How many s, p, d, f and g electrons does Ac²³⁺ have?

The actinium ion Ac²³⁺ has 66 electrons and a fixed nucleus, with H = Σᵢ(−½∇ᵢ² − 89/rᵢ) + W (continuum, nonrelativistic, atomic units), where W sums 1/rᵢⱼ over 2145 pairs. Let n count the electrons with orbital angular momentum l. Bound ⟨n⟩ in an exact ground state, of energy E.

Bounds are rounded outwards (lower ones down, upper ones up). The gap and percentages come from the printed numbers.

The Hartree–Fock determinant [Kr] 4d¹⁰ 4f¹⁴ 5s² 5p⁴ ³P gives E ≤ −23521. So for any number t, a lower bound L on H + tn gives, in the ground state, t⟨n⟩ ≥ L − E ≥ L + 23521. Smearing the 66 electrons to Gaussians of width s lowers their repulsion, and their difference from a screening charge (charges q shaped like exp(−r²/a²)) has a positive Coulomb energy. Dropping that square gives Onsager's inequality W ≥ Σᵢu(rᵢ) − D, with u(r) = maxₛ[Σq erf(r/√(a² + s²))/r − 1/(√(2π)s)] and D = ΣΣqq′/√(π(a² + a′²)). That leaves independent electrons, whose lowest levels we add up. At t = 0, (q, a) = (2.4, 0.019), (9, 0.062), (19.8, 0.16), (34.1, 0.38) gives D ≤ 7710.82 (the unrounded sum of self-energies near 121, 521, 978, 1221 and cross terms near 376, 333, 243, 1172, 899, 1848). At a few radii, with one term for each Gaussian and the smeared electron's self-energy last, adding the terms as rounded:

r | best s | u(r) | screened charge 89 − ru
0.01 | 0.012 | 113 + 159 + 139 + 101 − 33 = 479 | 84.2
0.03 | 0.017 | 72 + 147 + 137 + 101 − 23 = 434 | 76.0
0.1 | 0.037 | 24.0 + 85.5 + 120.9 + 98.5 − 10.8 = 318.1 | 57.2
0.3 | 0.087 | 8.0 + 30.0 + 64.7 + 82.2 − 4.6 = 180.3 | 34.9
1 | 0.37 | 2.40 + 9.00 + 19.79 + 33.84 − 1.08 = 63.95 | 25.1

Lower bounds on the filled levels of −½∇² − 89/r + u are 1s² −3496.71, 2s² −624.39, 2p⁶ −606.06, 3s² −172.45, 3p⁶ −163.15, 3d¹⁰ −145.25, 4s² −58.35, 4p⁶ −54.00, 4d¹⁰ −45.75, 4f¹⁴ −34.30, 5s² −26.65, 5p⁴ −24.82, so E ≥ −16185.84 − 7710.82 ≥ −23897. That gap, 376 or 1.6% of the upper bound's size, gets divided by t, so t can't be small, while a large t distorts the atom.

The term tn shifts every level of one l by t, so t > 0 bounds the count from below and t < 0 from above. Each time the screening is refitted and the levels are refilled. An l that the determinant leaves empty is only lowered. The table has the best t tried from a round series, and, if that gives information, a smaller and a larger one.

l | t | L | count
s | 100 | −23218 | ≥ 3.0
s | 200 | −22709 | ≥ 4.0
s | 500 | −21510 | ≥ 4.0
s | −20 | −24128 | ≤ 30.4
s | −50 | −24643 | ≤ 22.5
s | −100 | −26168 | ≤ 26.5
p | 70 | −22839 | ≥ 9.7
p | 150 | −21879 | ≥ 10.9
p | 300 | −20938 | ≥ 8.6
p | −20 | −24374 | ≤ 42.7
p | −50 | −25352 | ≤ 36.7
p | −100 | −27606 | ≤ 40.9
d | 70 | −22900 | ≥ 8.8
d | 150 | −22134 | ≥ 9.2
d | 300 | −22078 | ≥ 4.8
d | −20 | −24416 | ≤ 44.8
d | −50 | −25518 | ≤ 40.0
d | −100 | −27800 | ≤ 42.8
f | 3000 | −23649 | ≥ −0.1 (no information)
f | −20 | −24248 | ≤ 36.4
f | −50 | −25017 | ≤ 30.0
f | −100 | −26878 | ≤ 33.6
g | −15 | −23913 | ≤ 26.2
g | −30 | −24051 | ≤ 17.7
g | −70 | −25046 | ≤ 21.8

With the s levels raised by 200, (q, a) = (3.2, 0.022), (12.5, 0.077), (29.1, 0.23), (21.1, 0.53) gives D ≤ 7408.31 and, per electron, the lower bounds 1s² −3304.84, 2p⁶ −613.77, 2s² −432.05, 3p⁶ −169.29, 3d¹⁰ −151.80, 4p⁶ −57.33, 4d¹⁰ −49.16, 4f¹⁴ −37.95, 5p⁶ −25.74, 5d⁴ −22.30, so H + tn ≥ −15300.66 − 7408.31 ≥ −22709. Compared with t = 0, the filling has 2 more in 5p and 4 more in 5d, with 2 fewer in 3s, 2 fewer in 4s and 2 fewer in 5s. Hence the s count is ≥ (−22709 + 23521)/200 ≥ 4.0.

With the p levels lowered by 50, (q, a) = (3.9, 0.024), (16.7, 0.091), (27.1, 0.28), (17.7, 1.1) gives D ≤ 6425.09 and, per electron, the lower bounds 1s² −3520.67, 2p⁶ −681.47, 2s² −650.20, 3p⁶ −238.85, 3s² −198.10, 3d¹⁰ −171.25, 4p⁶ −122.98, 5p⁶ −84.77, 4s² −77.27, 6p⁶ −69.10, 4d¹⁰ −65.09, 7p⁶ −61.85, 8p² −58.13, so H + tn ≥ −18926.26 − 6425.09 ≥ −25352. Compared with t = 0, the filling has 2 more in 5p, 6 more in 6p, 6 more in 7p and 2 more in 8p, with 14 fewer in 4f and 2 fewer in 5s. Hence the p count is ≤ (−25352 + 23521)/(−50) ≤ 36.7.

With the d levels lowered by 50, (q, a) = (3.5, 0.023), (15.4, 0.085), (25.3, 0.25), (21.4, 0.79) gives D ≤ 6644.16 and, per electron, the lower bounds 1s² −3517.83, 2s² −646.07, 2p⁶ −627.49, 3d¹⁰ −217.11, 3s² −194.02, 3p⁶ −184.79, 4d¹⁰ −111.37, 5d¹⁰ −78.10, 4s² −73.61, 4p⁶ −69.32, 6d¹⁰ −65.52, so H + tn ≥ −18873.66 − 6644.16 ≥ −25518. Compared with t = 0, the filling has 10 more in 5d and 10 more in 6d, with 14 fewer in 4f, 2 fewer in 5s and 4 fewer in 5p. Hence the d count is ≤ (−25518 + 23521)/(−50) ≤ 40.0.

Taking the best rows, and that each count lies between 0 and 66:

l | determinant | certified
s | 2 + 2 + 2 + 2 + 2 | 4.0 to 22.5
p | 6 + 6 + 6 + 4 | 10.9 to 36.7
d | 10 + 10 | 9.2 to 40.0
f | 14 | 0.0 to 30.0
g | 0 | 0.0 to 17.7

The lower bounds account for 24.1 of the 66 electrons, or 37%. The table shows a positive mean count for s, p and d, and leaves that open for f and g.